Ground-state bootstrap of coupled anharmonic modes

On the whole of ℝ², with ħ = 1, H = p_x² + 0.5p_y² + V and
  V = x² + 0.1x⁴ − 2y² + 0.5y⁴ + 2x²y² − 2xy + 2xy².
Bound the ground energy E₀ on both sides.

Bounds, including derived ones, are rounded outwards (lower ones down, upper ones up). Widths and growth factors come from the printed numbers, and keep two significant digits.

The partial derivatives of V are
  V_x = 0.4x³ + 4xy² + 2y² + 2x − 2y
  V_y = 4x²y + 2y³ + 4xy − 2x − 4y
Stationarity, ⟨[H, O]⟩ = 0, gives
  O = xp_x: ⟨p_x²⟩ = 0.2⟨x⁴⟩ + 2⟨x²y²⟩ + ⟨xy²⟩ + ⟨x²⟩ − ⟨xy⟩
  O = yp_y: ⟨p_y²⟩ = 4⟨x²y²⟩ + 2⟨y⁴⟩ + 4⟨xy²⟩ − 2⟨xy⟩ − 4⟨y²⟩
  O = p_x: 0.4⟨x³⟩ + 4⟨xy²⟩ + 2⟨y²⟩ + 2⟨x⟩ − 2⟨y⟩ = 0
  O = p_y: 4⟨x²y⟩ + 2⟨y³⟩ + 4⟨xy⟩ − 2⟨x⟩ − 4⟨y⟩ = 0
So E₀ = ⟨ε⟩, with ε = 0.3x⁴ + 6x²y² + 1.5y⁴ + 5xy² + 2x² − 4xy − 4y².

Every state has ⟨O†O⟩ ≥ 0, and the ground state also has ⟨O†[H, O]⟩ ≥ 0, as O cannot lower its energy. For O = ∂_x + W, with a polynomial W, these are ⟨P⟩ ≥ 0 and ⟨N⟩ ≥ 0, where
  P = 0.5xV_x + W² − W_x, N = ½V_xx − 2WV_x + W_x² + 0.5W_y², and likewise in the other variables, with their own ⟨p²⟩ from above as the first term of P.

From below:
  O = ∂_x + 0.5 + 1.3x − 0.3y − 0.1x² − 0.1xy: P₁ = 0.21x⁴ + 0.02x³y + 2.01x²y² − 0.26x³ − 0.2x²y + 1.06xy² + 2.59x² − 1.88xy + 0.09y² + 1.5x − 0.2y − 1.05
  O = ∂_y + 1.5 − 0.4x + 0.4y − 0.3x² + 0.8xy − 0.8y²: P₂ = 0.09x⁴ − 0.48x³y + 5.12x²y² − 1.28xy³ + 2.64y⁴ + 0.24x³ − 0.88x²y + 5.28xy² − 0.64y³ − 0.74x² + 0.08xy − 6.24y² − 2x + 2.8y + 1.85
  ε − P₁ − 0.5P₂ = 0.045x⁴ + 0.22x³y + 1.43x²y² + 0.64xy³ + 0.18y⁴ + 0.14x³ + 0.64x²y + 1.3xy² + 0.32y³ − 0.22x² − 2.16xy − 0.97y² − 0.5x − 1.2y + 0.125
This equals −2.07 + vᵀGv, where the positive pivots of G's Gaussian elimination show that it is a sum of squares:
  v = (y², xy, x², y, x, 1), G = [0.18, 0.32, 0.0691, 0.16, 0.086, −0.615; 0.32, 1.2918, 0.11, 0.564, 0.263, −1.19; 0.0691, 0.11, 0.045, 0.057, 0.07, −0.226; 0.16, 0.564, 0.057, 0.26, 0.11, −0.6; 0.086, 0.263, 0.07, 0.11, 0.232, −0.25; −0.615, −1.19, −0.226, −0.6, −0.25, 2.195], pivots ≈ 0.18, 0.72, 0.018, 0.0097, 0.080, 0.043
Hence E₀ ≥ −2.07.

From above:
  O = ∂_x + 1.9x − 0.2y: N₃ = −1.52x⁴ + 0.16x³y − 15.2x²y² + 1.6xy³ − 7.6xy² + 0.8y³ − 7x² + 8.4xy + 1.2y² + 4.63
  O = ∂_y − 0.2x + 2.2y: N₄ = 1.6x³y − 17.6x²y² + 0.8xy³ − 8.8y⁴ + 1.6x²y − 17.6xy² + 1.2x² + 7.2xy + 20.6y² + 2x + 0.46
  −ε − 0.28N₃ − 0.18N₄ + 0.13V_x − 0.01V_y = 0.1256x⁴ − 0.3328x³y + 1.424x²y² − 0.592xy³ + 0.084y⁴ + 0.052x³ − 0.328x²y + 0.816xy² − 0.244y³ − 0.256x² + 0.312xy + 0.216y² − 0.08x − 0.22y − 1.3792
This equals −1.7 + vᵀGv:
  v = (y², xy, x², y, x, 1), G = [0.084, −0.296, 0.028, −0.122, 0.045, −0.028; −0.296, 1.368, −0.1664, 0.363, −0.22, 0.21; 0.028, −0.1664, 0.1256, 0.056, 0.026, −0.16; −0.122, 0.363, 0.056, 0.272, −0.054, −0.11; 0.045, −0.22, 0.026, −0.054, 0.064, −0.04; −0.028, 0.21, −0.16, −0.11, −0.04, 0.3208], pivots ≈ 0.084, 0.32, 0.10, 0.014, 0.028, 0.070
Hence E₀ ≤ 1.7.

Give weight 1 to x and y and weight 2 to each momentum. Both conditions, for all O up to a total weight, and stationarity, for products of two such O, form a semidefinite program in the moments. Its least and greatest ⟨H⟩ bound E₀, and its duals are checked exactly. The width between the bounds is relative to the zero-point energy, E₀ − min V ≈ 4.07.

constraints | free moments | lower | upper | width | seconds
⟨V⟩ with position moments only | 14 | −4.6923 | none | — | 0.02
weight 2, without ⟨O†[H, O]⟩ ≥ 0 | 11 | −1.84 | none | — | 0.03
weight 2 (8 operators) | 17 | −1.84 | 1.41 | 0.80 | 0.03
weight 3 (16 operators) | 35 | −0.655 | 1.03 | 0.41 | 0.1
weight 4 (30 operators) | 52 | −0.62392 | −0.24 | 0.094 | 0.5
weight 5 (50 operators) | 85 | −0.6233615 | −0.623302 | 1.5×10⁻⁵ | 3
weight 6 (80 operators) | 115 | −0.62335433 | −0.62335424 | 2.2×10⁻⁸ | 16

Trial states give E₀ ≤ −0.577 (Hartree product) and E₀ ≤ −0.62335429 (44 oscillator states a variable). The bootstrap's upper bound passes the first at weight 5.

With constraints left out at weight 5, each bound's distance from the opposite end of the best interval, [−0.62335433, −0.62335429], grows by the factor in brackets:

restriction | lower | upper
no product of two momenta | −0.62347 (×16) | 0.07 (×13000)
no O above weight 2 mixes variables | −0.6330 (×1300) | 0.71 (×25000)
⟨O†O⟩ only without momenta | −0.623420 (×9.1) | −0.613 (×200)
⟨O†O⟩ only to weight 4 | −0.623398 (×6.1) | −0.6172 (×120)
no O of weight 5 acts on x | −0.62348 (×17) | −0.550 (×1400)

The same constraints bound other means. The further columns are uncertified.

mean of | certified at weight 5 | a loose optimum at weight 2, without ⟨O†[H, O]⟩ ≥ 0 | Hartree product state
x | [−0.63256, −0.63251] | −0.37 | −0.64
y | [−1.38531, −1.38518] | −0.12 | −1.40
x² | [0.62524, 0.62527] | 0.55 | 0.63
y² | [2.12205, 2.12220] | 2.37 | 2.15
xy | [0.89058, 0.89064] | 0.45 | 0.90
x⁴ | [0.83864, 0.83867] | 2.22 | 0.82
p_x² | [1.15714, 1.15720] | 0.74 | 1.19

The covariance of x and y is in [0.01428, 0.01450], so they are correlated. The variance of x is at least 0.225, so the dipole sum rule makes its polarizability at least 2 × 0.225² ≥ 0.101. The harmonic approximation min V + ½Σω, with min V ≈ −4.692 and ω ≈ 3.48, 5.27, gives −0.317, which is provably too high.